Rabi model: sixth level of a sector

A doublet (σz = ±1, σ₊ = σ₋† = |↑⟩⟨↓|) couples to an untruncated oscillator a. In units of a's quantum,
H = a†a + 1.5σz + (a + a†)(σ₊ + σ₋).
Enclose the sixth-lowest eigenvalue E among the states that H connects to |0,↑⟩ (no quanta).

Bounds are rounded outwards (lower ones down, upper ones up). Gaps come from the printed numbers.

aσ₋ annihilates |0,↑⟩, and a†σ₋ and a†σ₊ alternately generate |0,↑⟩, |1,↓⟩, |2,↑⟩, |3,↓⟩, |4,↑⟩, …. In this chain d(n) = ⟨n|H|n⟩ and β(n) = ⟨n−1|H|n⟩², counting sites from 0.
|2j,↑⟩: d(2j) = 2j + 1.5, β(2j) = 2j.
|2j+1,↓⟩: d(2j+1) = (2j+1) − 1.5 = 2j − 0.5, β(2j+1) = 2j+1.
Thus d = 1.5, −0.5, 3.5, 1.5, 5.5, 3.5, 7.5, 5.5, … and β = 0, 1, 2, 3, 4, 5, 6, 7, ….

For any weight q > 0, a link can lower the energy by at most qψ(n)² + (β/q)ψ(n−1)², by a completed square. So H ≥ diag R, with R(n) = d(n) − q(n) − β(n+1)/q(n+1) and q(0) = 0. For the tail, q(2j) = 0.5(2j) and q(2j+1) = 0.32(2j+1) give
R(2j) = 2j + 1.5 − 0.5(2j) − 3.125 = j − 1.625,
R(2j+1) = 2j − 0.5 − 0.32(2j+1) − 2 = 1.36j − 2.82.
Beyond site 16, R(n) ≥ R(18) = 7.375 ≥ x = 4.341, so there the pivots of H − x, eliminated inwards by p(n) = d(n) − x − β(n+1)/p(n+1), are at least q(n). From q(17) = 5.44, rounding down:
p(16): 13.159 − 17/5.44 → 10.034
p(15): 9.159 − 16/10.034 → 7.564
p(14): 11.159 − 15/7.564 → 9.175
p(13): 7.159 − 14/9.175 → 5.633
p(12): 9.159 − 13/5.633 → 6.851
p(11): 5.159 − 12/6.851 → 3.407
p(10): 7.159 − 11/3.407 → 3.93
p(9): 3.159 − 10/3.93 → 0.614
p(8): 5.159 − 9/0.614 → −9.499
p(7): 1.159 + 8/9.499 → 2.001
p(6): 3.159 − 7/2.001 → −0.34
p(5): −0.841 + 6/0.34 → 16.806
p(4): 1.159 − 5/16.806 → 0.861
p(3): −2.841 − 4/0.861 → −7.487
p(2): −0.841 + 3/7.487 → −0.441
p(1): −4.841 + 2/0.441 → −0.306
p(0): −2.841 + 1/0.306 → 0.426
With five negative pivots, Sylvester's law of inertia allows at most five levels below x, so E ≥ 4.341.

Cutting the chain after site 16 can only raise each level (Ritz). At x = 4.344, rounding up:
p(16): 13.156 → 13.156
p(15): 9.156 − 16/13.156 → 7.94
p(14): 11.156 − 15/7.94 → 9.267
p(13): 7.156 − 14/9.267 → 5.646
p(12): 9.156 − 13/5.646 → 6.854
p(11): 5.156 − 12/6.854 → 3.406
p(10): 7.156 − 11/3.406 → 3.927
p(9): 3.156 − 10/3.927 → 0.61
p(8): 5.156 − 9/0.61 → −9.598
p(7): 1.156 + 8/9.598 → 1.99
p(6): 3.156 − 7/1.99 → −0.361
p(5): −0.844 + 6/0.361 → 15.777
p(4): 1.156 − 5/15.777 → 0.84
p(3): −2.844 − 4/0.84 → −7.605
p(2): −0.844 + 3/7.605 → −0.449
p(1): −4.844 + 2/0.449 → −0.389
p(0): −2.844 + 1/0.389 → −0.273
Six are negative, so E < 4.344.

Likewise, with more digits and enough sites to converge, for levels 1 to 7:
level | uncoupled | lower | upper
1 | −0.5 | −1.4077 | −1.4076
2 | 1.5 | −0.1132 | −0.1131
3 | 1.5 | 1.3090 | 1.3091
4 | 3.5 | 1.8663 | 1.8664
5 | 3.5 | 2.8557 | 2.8558
6 | 5.5 | 4.3425 | 4.3426
7 | 5.5 | 4.7058 | 4.7059
Levels 6 and 7 stay at least 0.363 apart.

Levels 5 to 7 have the mean spacing D ≈ 0.925. Each row is a separate certificate, whose pivots keep more digits than the worked ones.
last site kept | lower (pivots) | upper (chain cut there) | gap/D | time
5 | 1.26 (tail) | 7.52 | 6.8 | 3 ms
7 | 2.37 (tail) | 4.76 | 2.6 | 4 ms
10 | 3.98 (tail) | 4.55 | 0.62 | 3 ms
13 | 4.335 | 4.358 | 0.025 | 4 ms
16 | 4.34241 | 4.34263 | 2.4e-4 | 4 ms
20 | 4.342528317 | 4.342528359 | 4.5e-8 | 5 ms
(tail): set by the least R further out.

The uncertified eigenvector's largest weights are 21% on |2,↑⟩, 21% on |9,↓⟩ and 14% on |10,↑⟩, with ⟨a†a⟩ ≈ 7.14 and ⟨σz⟩ ≈ 0.026.